One biased qubit and two modes with transverse and quadrature coupling

With Pauli matrices X, Y, Z and untruncated oscillators a and b, in units of a's quantum,
H = 0.5X + 1.5Z + a†a + 1.5b†b + 0.6X(a + a†) + [0.5iYb† + h.c.].
Bound the ground energy E from below, by sums of squares and by constraints on the ground state's moments.

Bounds are rounded outwards (lower ones down, upper ones up). Gaps and percentages come from the printed numbers, unless stated otherwise.

H is real. A Ritz state with up to 8 quanta gives E ≤ −1.75925605, which is S ≈ 0.178 below the uncoupled level at −1.581. Dropping the squares A†A with A = 0.6X + a and 1.5A†A with A = (1/3)iY + b leaves −79/150 + 0.5X + 1.5Z, so E ≥ −2.1079, a gap of 2.0 S.

Any other squares A†A may be dropped too, if what remains acts on the qubit alone. Letting A combine a, a†, b, b† and qubit operators of the same symmetry gives −1.7707, closing 97% of that gap. Further terms in A, the best pair first, with the runners-up in brackets:
Za and Za†: −1.7633, 99% closed (in their place, the pair with Zb would reach about −1.7655 and that with Xa −1.7685).
iYa and iYa†: −1.7607, 99.6% closed (in their place, the pair with Zb would reach about −1.7610 and that with iYb −1.7623).

Pruned and rounded, such a certificate is H = R + Σ Qᵢⱼvᵢ†vⱼ, with Q positive semidefinite and given by its lower triangle:
v = (X, iY, Z, a, a†, b, b†),
Q = [0.784; −0.75, 0.791; −0.209, 0.25, 0.104; 0.417, −0.204, 0.074, 0.943; 0.183, −0.204, −0.074, 0, 0.057; −0.166, 0.338, 0.051, −0.042, −0.062, 1.462; 0.166, −0.162, −0.051, 0.062, 0.042, 0, 0.038].
Expanding reproduces H's terms with oscillators, here up to adjoints:
Xa: 0.417 + 0.183 = 0.6
iYb: −0.338 − 0.162 = −0.5
a†a: 0.943 + 0.057 = 1
b†b: 1.462 + 0.038 = 1.5
iYa: 0.204 − 0.204 = 0
Za: 0.074 − 0.074 = 0
Xb: −0.166 + 0.166 = 0
Zb: 0.051 − 0.051 = 0
ab: 0.062 − 0.062 = 0
b†a: −0.042 + 0.042 = 0
What remains is R = −1.774, so E ≥ −1.774. This short version closes 96% of the first gap.

Allowing every A that is linear in the oscillators is the same as minimizing ⟨H⟩ over moments of degree 2 with all ⟨A†A⟩ ≥ 0, and gives −1.75946. An eigenstate also has ⟨[H, O]⟩ = 0, which that optimum violates. Of the most violated cases, these four gain most, with shares from unrounded bounds:
[H, Za] = −0.6iY − iYa − Za − 1.2i(Ya² + Ya†a) + Xab − Xb†a has the mean 0.0018. Imposed alone, it closes under 1% of what is left.
[H, iYa] = −0.6Z + 3Xa − iYa − Za − 1.2(Za² + Za†a) has the mean 0.0028. Imposed alone, it closes under 1% of what is left.
[H, Xa] = −0.6 − Xa + 3iYa − Zab + Zb†a has the mean 0.0014. Imposed alone, it closes under 1% of what is left.
[H, iYb] = 0.5 + 3Xb − 1.5iYb − Zb − 1.2(Zab + Za†b) has the mean −9.0e-4. Imposed alone, it closes under 1% of what is left.
A ground state has ⟨O†[H, O]⟩ ≥ 0 as well, since O cannot lower its energy. The cases that limit the fourth moments are
O = a²: ⟨1.2Xa†²a + 2a†²a²⟩ ≤ 0.
O = ab: ⟨0.5iYa†b†a + 0.6Xa†b†b + 2.5a†b†ab⟩ ≤ 0.
O = b²: ⟨iYb†²b + 3b†²b²⟩ ≤ 0.

In the table O runs over the products whose commutator fits the degree, and ⟨Oᵢ†[H, Oⱼ]⟩ is a positive matrix.
constraints | moments | lower bound | gap/S | time
degree 2: squares | 32 | −1.75946 | 0.0011 | 10 ms
and [H, O] | 32 | −1.75936 | 5.8e-4 | 10 ms
and O†[H, O] | 32 | −1.75936 | 5.8e-4 | 20 ms
degree 4: squares alone | 145 | −1.75946 | 0.0011 | 70 ms
and O†[H, O] for O = a², ab, b² | 145 | −1.7592588 | 1.5e-5 | 60 ms
and [H, O] | 145 | −1.7592577 | 9.3e-6 | 80 ms
and O†[H, O] | 145 | −1.75925607* | 1.1e-7 | 0.1 s
*Proved, but the solver was too inaccurate to tell whether these constraints give more.
Squares of degree 4 alone gain nothing, as their quartic terms cannot cancel. The solver's residuals are bounded with the ground state's ‖aᵏψ‖ ≤ 0.6ᵏ and ‖bᵏψ‖ ≤ (1/3)ᵏ, which follow from taking those powers for O. Maximizing ⟨H⟩ under the last row's constraints gives E ≤ −1.7592559 with no trial state.

With ⟨H⟩ held below the Ritz bound, the sixth row encloses these moments of the equal mixture of ground states:
moment | first row's optimum (uncertified) | proved
⟨X⟩ | −0.409 | [−0.4097, −0.4096]
⟨Z⟩ | −0.851 | [−0.8508, −0.8507]
⟨Xa⟩ | −0.230 | [−0.2294, −0.2293]
⟨iYb⟩ | 0.105 | [0.1047, 0.1048]
⟨a²⟩ | 0.138 | [0.1375, 0.1376]
⟨a†a⟩ | 0.084 | [0.0840, 0.0841]
⟨b†b⟩ | 0.012 | [0.0117, 0.0118]